Stacking of close-packed layers, with V₂, V₃, V₄ and V₅

An infinite stack of close-packed layers has each layer in position A, B or C, unlike the one below. Let δₖ be 1 if layers i − k and i have the same position, and 0 otherwise. The energy is the sum over i of w = V₂δ₂ + V₃δ₃ + V₄δ₄ + V₅δ₅. Bound the least energy per layer, E₀, over all sequences, for (V₂, V₃, V₄, V₅) = (−3, 6, 5, −2), (2, 3, 2, 1) and (4, 6, 4, 1).

Call a layer h if its two neighbours have the same position, and c otherwise. Then δ₂ = 1 after h, δ₃ = 1 after cc, δ₄ = 1 after chc, hch or hhh and δ₅ = 1 after ccch, cchh, chhc, hccc or hhcc. A sequence is a walk v → v′ on 8 states, the last three symbols, and w(x) is the cost of appending x. For any function u, u(v′) − u(v) telescopes, so E₀ ≥ min [w + u(v′) − u(v)] over all steps. Any cycle's mean cost is an upper bound, and the best u reaches the minimum mean cycle.

For (−3, 6, 5, −2), no step is cheaper than appending h to ccc, so E₀ ≥ −3 − 2 = −5. Howard's policy iteration chooses one step p from each state, at first the cheapest. It keeps the best cycle, reroutes the states that miss it, and solves u(v) = w − (cycle mean) + u(v′) along p. The next round takes the steps of least w + u(v′). The table gives each round's p, after rerouting, and its u.

v | w(c) | w(h) | p₁ | u₁ | p₂ | u₂
ccc | 6 | −5 | h | −8 | h | −7/2
cch | 5 | −5 | h | −4 | h | 0
chc | 6 | 2 | h | 1 | h | 11/2
chh | −2 | 2 | c | 0 | c | 7/2
hcc | 4 | −3 | h | −6 | h | −3/2
hch | 5 | −3 | h | −2 | h | 2
hhc | 4 | 2 | h | 1 | c | 4
hhh | 0 | 2 | c | 2 | c | 11/2

Gaps are relative to the full range of the energy per layer, from the minimum to the maximum mean cycle, 15/2.
Round 1: repeating (chh) = 9R gives E₀ ≤ −1. The worst step, hhc → hcc, gives E₀ ≥ 4 − 6 − 1 = −3, a gap of 27%.
Round 2: repeating (hcch) = 12R gives E₀ ≤ −3/2. Take u = u₂. Then no excess Δ = w + u(v′) − u(v) + 3/2 is negative:

v | u | Δ(c) | Δ(h)
ccc | −7/2 | 15/2 | 0
cch | 0 | 12 | 0
chc | 11/2 | 1/2 | 0
chh | 7/2 | 0 | 11/2
hcc | −3/2 | 7/2 | 0
hch | 2 | 10 | 0
hhc | 4 | 0 | 3/2
hhh | 11/2 | 0 | 7/2

Δ vanishes along chh → hhc → hcc → cch → chh, which repeats (cchh), the polytype 12R with layers ABCACABCBCAB, so E₀ = (2V₂ + V₃ + 3V₅)/4 = −3/2. No other cycle ties. A cheapest fault, …(cchh) chh (cchh)…, pays 3/2 on hhc → hch. Now vary V₃ alone. As E₀ is concave, certificates at the crossings and limits (not shown) prove the whole table.

a ground state | E₀ | range
(c) = 3C | V₃ | V₃ ≤ −16/3
(ccchh) = 5H | (2V₃ − 16)/5 | −16/3 ≤ V₃ ≤ 4/3
(cchh) = 12R | (V₃ − 12)/4 | 4/3 ≤ V₃ ≤ 8
(chh) = 9R | −1 | V₃ ≥ 8

For (2, 3, 2, 1), no step is cheaper than appending c to hhh, so E₀ ≥ 0.

v | w(c) | w(h) | p₁ | u₁ | p₂ | u₂
ccc | 3 | 3 | h | 2/3 | h | 2/3
cch | 2 | 3 | c | 0 | c | 0
chc | 3 | 4 | c | 1/3 | c | 1/3
chh | 1 | 4 | c | 0 | c | 0
hcc | 4 | 2 | h | −1/3 | h | −1/3
hch | 2 | 2 | c | 0 | h | −1/3
hhc | 4 | 4 | c | 4/3 | c | 4/3
hhh | 0 | 4 | c | −1 | c | −1

Gaps are relative to the full range, 5/3.
Round 1: repeating (cch) = 6H gives E₀ ≤ 7/3. The worst step, hch → chh, gives E₀ ≥ 2, a gap of 20%.
Round 2: repeating (cch) = 6H gives E₀ ≤ 7/3. Take u = u₂. Then no excess Δ = w + u(v′) − u(v) − 7/3 is negative:

v | u | Δ(c) | Δ(h)
ccc | 2/3 | 2/3 | 0
cch | 0 | 0 | 2/3
chc | 1/3 | 0 | 1
chh | 0 | 0 | 2/3
hcc | −1/3 | 8/3 | 0
hch | −1/3 | 1/3 | 0
hhc | 4/3 | 0 | 0
hhh | −1 | 0 | 5/3

Δ vanishes along cch → chc → hcc → cch, which repeats (cch), the polytype 6H with layers ABCACB, so E₀ = (V₂ + V₃ + V₄)/3 = 7/3. The only other such cycle, (chh) = 9R, shares no state with it, so there is no residual entropy. Now vary V₅ alone.

a ground state | E₀ | range
(ccchh) = 5H | 2 + V₅ | V₅ ≤ −1
(cchh) = 12R | (7 + 3V₅)/4 | −1 ≤ V₅ ≤ 3/5
(chh) = 9R | (6 + V₅)/3 | 3/5 ≤ V₅ ≤ 1
(cch) = 6H | 7/3 | V₅ ≥ 1

For (4, 6, 4, 1), no step is cheaper than appending c to hhh, so E₀ ≥ 0.

v | w(c) | w(h) | p₁ | u₁ | p₂ | u₂
ccc | 6 | 5 | h | 1/3 | h | 3/4
cch | 4 | 5 | c | 0 | h | 0
chc | 6 | 8 | c | 2/3 | c | 3/2
chh | 1 | 8 | c | −2 | c | −3/4
hcc | 7 | 4 | h | −2/3 | h | −1/4
hch | 4 | 4 | c | 0 | h | −1
hhc | 7 | 8 | c | 5/3 | c | 5/2
hhh | 0 | 8 | c | −3 | c | −7/4

Gaps are relative to the full range, 15/4.
Round 1: repeating (cch) = 6H gives E₀ ≤ 14/3. The worst step, hch → chh, gives E₀ ≥ 4 − 2 = 2, a gap of 71%.
Round 2: repeating (hcch) = 12R gives E₀ ≤ 17/4. Take u = u₂. Then no excess Δ = w + u(v′) − u(v) − 17/4 is negative:

v | u | Δ(c) | Δ(h)
ccc | 3/4 | 7/4 | 0
cch | 0 | 5/4 | 0
chc | 3/2 | 0 | 5/4
chh | −3/4 | 0 | 11/4
hcc | −1/4 | 15/4 | 0
hch | −1 | 9/4 | 0
hhc | 5/2 | 0 | 1/4
hhh | −7/4 | 0 | 15/4

Δ vanishes along chh → hhc → hcc → cch → chh, which repeats (cchh), the polytype 12R with layers ABCACABCBCAB, so E₀ = (2V₂ + V₃ + 3V₅)/4 = 17/4. No other cycle ties. A cheapest fault, …(cchh) chh (cchh)…, pays 1/4 on hhc → hch. Now vary V₅ alone.

a ground state | E₀ | range
(ccchh) = 5H | 4 + V₅ | V₅ ≤ −2
(cchh) = 12R | (14 + 3V₅)/4 | −2 ≤ V₅ ≤ 6/5
(chh) = 9R | (12 + V₅)/3 | 6/5 ≤ V₅ ≤ 2
(cch) = 6H | 14/3 | V₅ ≥ 2